Casimir bounds for a Heisenberg magnet in a field on an infinite decorated chain of four sites per cell

Site i has spin sᵢ and spin vector Sᵢ (ħ = 1). H is the sum of h over all shifts of the site numbers by multiples of 4. Enclose the ground-state energy per cell, e₀, for
  h = 2S₁·S₂ + S₁·S₃ + S₂·S₅ + 3S₂·S₇ + S₃·S₄ + 2S₄·S₆ − 4(S₁ᶻ + S₂ᶻ + S₃ᶻ + S₄ᶻ), with all spins 1/2

Bounds are rounded outwards (lower ones down, upper ones up). Percentages come from the rounded numbers as printed.

Giving each term its own lowest eigenvalue, e₀ ≥ −31/2. Larger blocks can do better, and the addition of angular momenta solves some of them. Translates of a term count as the same term.

If the spins of two groups of sites add up to p ≥ q, the scalar product of their spin vectors is at least −q(p + 1). Two groups of sites whose spins add up to p and q have, at total spin S, a scalar product of at least [S(S+1) − p(p+1) − q(q+1)]/2. When a block's field μ equals one of its allowed values of S, S(S+1)/2 − μS is least there. Allowing single bonds to take shares of the field, write h as the sum of the left sides in
  −S₁ᶻ ≥ −1/2
  2(−S₃ᶻ) ≥ −1
  −S₄ᶻ ≥ −1/2
  S₅·S₂ ≥ −(1/2)·(3/2) = −3/4
  2[S₁·S₂ − (S₁ + S₂)ᶻ] ≥ 2[(2 − 2·(3/4))/2 − 1] = −3/2
  S₁·S₃ − (S₁ + S₃)ᶻ ≥ (2 − 2·(3/4))/2 − 1 = −3/4
  2[S₆·S₄ − (S₄ + S₆)ᶻ] ≥ −3/2
  3S₂·S₇ ≥ −3·(1/2)·(3/2) = −9/4
  S₃·S₄ − (S₃ + S₄)ᶻ ≥ −3/4
The shared terms add up: −1 − 2 − 1 = −4 for S₁ᶻ, S₄ᶻ; −2 − 1 − 1 = −4 for S₃ᶻ; −2 − 2 = −4 for S₂ᶻ. So e₀ ≥ −19/2 = −9.5.

Allowing stars (a site with some of its neighbours), write h as the sum of the left sides in
  (17/14)[S₂·S₇ − (S₂ + S₇)ᶻ] ≥ (17/14)[(2 − 2·(3/4))/2 − 1] = −51/56
  (11/21)[S₆·(S₄ + S₅) − (3/2)(S₄ + S₅ + S₆)ᶻ] ≥ (11/21)[(15/4 − 3/4 − 2)/2 − 9/4] = −11/12
  (2/3)[S₆·(S₄ + S₁₁) − (3/2)(S₄ + S₆ + S₁₁)ᶻ] ≥ (2/3)[(15/4 − 3/4 − 2)/2 − 9/4] = −7/6
  (2/7)S₂·(S₁ + S₇) ≥ −(2/7)·(1/2)·2 = −2/7
  (4/21)[S₂·(S₁ + S₇) − (3/2)(S₁ + S₂ + S₇)ᶻ] ≥ (4/21)[(15/4 − 3/4 − 2)/2 − 9/4] = −1/3
  (5/14)[S₆·(S₄ + S₅ + S₉) − 2(S₄ + S₅ + S₆ + S₉)ᶻ] ≥ (5/14)[(6 − 3/4 − 15/4)/2 − 4] = −65/56
  (4/21)S₂·(S₁ + S₅ + S₇) ≥ −(4/21)·(1/2)·(5/2) = −5/21
  (19/42)S₆·(S₄ + S₅ + S₉ + S₁₁) ≥ −(19/42)·(1/2)·3 = −19/28
  S₃·(S₁ + S₄) − (3/2)(S₁ + S₃ + S₄)ᶻ ≥ (15/4 − 3/4 − 2)/2 − 9/4 = −7/4
Here 17/14 + 2/3 + 2/7 + 4/21 + 4/21 + 19/42 = 3 for S₂·S₇; −17/14 − (11/21)·(3/2) − (2/3)·(3/2) − (4/21)·(3/2) − (5/14)·2 = −4 for S₂ᶻ; −17/14 − (2/3)·(3/2) − (4/21)·(3/2) − 1·(3/2) = −4 for S₃ᶻ; 11/21 + 2/3 + 5/14 + 19/42 = 2 for S₄·S₆; 11/21 + 2/7 + 4/21 + 5/14 + 4/21 + 19/42 = 2 for S₁·S₂; −(11/21)·(3/2) − (2/3)·(3/2) − (5/14)·2 − 1·(3/2) = −4 for S₄ᶻ; −(11/21)·(3/2) − (4/21)·(3/2) − (5/14)·4 − 1·(3/2) = −4 for S₁ᶻ; 5/14 + 4/21 + 19/42 = 1 for S₂·S₅. So e₀ ≥ −625/84 ≥ −7.4405.

Over all pairs of a group with total spin S, Σ Sᵢ·Sⱼ = [S(S+1) − Σ sᵢ(sᵢ+1)]/2. Allowing fully connected groups, write h as the sum of the left sides in
  (2/3)S₂·S₇ ≥ −(2/3)·(1/2)·(3/2) = −1/2
  S₃·S₄ − (S₃ + S₄)ᶻ ≥ −3/4
  (2/3)[S₆·(S₄ + S₅) − (3/2)(S₄ + S₅ + S₆)ᶻ] ≥ −7/6
  (1/3)S₆·(S₄ + S₅ + S₁₁) ≥ −(1/3)·(1/2)·(5/2) = −5/12
  S₆·(S₄ + S₅ + S₁₁) − 2(S₄ + S₅ + S₆ + S₁₁)ᶻ ≥ (6 − 3/4 − 15/4)/2 − 4 = −13/4
  (1/3)[S₂·S₅ + S₂·S₇ + S₅·S₇] ≥ (1/3)(3/4 − 3·(3/4))/2 = −1/4
  (2/3)[S₂·S₅ + S₂·S₇ + S₅·S₇ − (3/2)(S₂ + S₅ + S₇)ᶻ] ≥ (2/3)[(15/4 − 3·(3/4))/2 − 9/4] = −1
Here 2/3 + 1/3 + 1 + 1/3 + 2/3 = 3 for S₂·S₇; −1 − 1·2 − (2/3)·(3/2) = −4 for S₃ᶻ; −1 − (2/3)·(3/2) − 1·2 = −4 for S₄ᶻ; 2/3 + 1/3 + 1 = 2 for S₄·S₆, S₁·S₂; −(2/3)·(3/2) − 1·2 − (2/3)·(3/2) = −4 for S₂ᶻ, S₁ᶻ; 1/3 + 2/3 = 1 for S₂·S₅, S₁·S₃. So e₀ ≥ −22/3 ≥ −7.3334.

For an upper bound, take the state, repeated every four sites, with
  S₄ + S₅ + S₁₁ (spin 3/2) and S₆ coupled to spin 1 up, with scalar product −5/4 and ⟨S₄ᶻ⟩ = ⟨S₅ᶻ⟩ = ⟨S₁₁ᶻ⟩ = 5/12, ⟨S₆ᶻ⟩ = −1/4
In a group of sites at its largest spin p, Sᵢ acts as sᵢ/p times the group's spin, and an inner bond gives sᵢsⱼ. The moments follow from a rule: if spins p and q are coupled to total spin S with Sᶻ = S, the first has the mean z component [S(S+1) + p(p+1) − q(q+1)]/(2S + 2). A bond between separate factors of the state gives ⟨Sᵢᶻ⟩⟨Sⱼᶻ⟩. This gives ⟨h⟩ = 2·(−5/12) + (5/12)·(5/12) + (−1/4)·(5/12) + 3·(−5/12) + (5/12)·(5/12) + 2·(−5/12) − 4 = −961/144 ≤ −6.6736.

Hence −7.3334 ≤ e₀ ≤ −6.6736, a gap of 9.9% of the trial energy's depth below the spectrum's mean (at 0). A ring of 12 sites gives −6.812 (uncertified).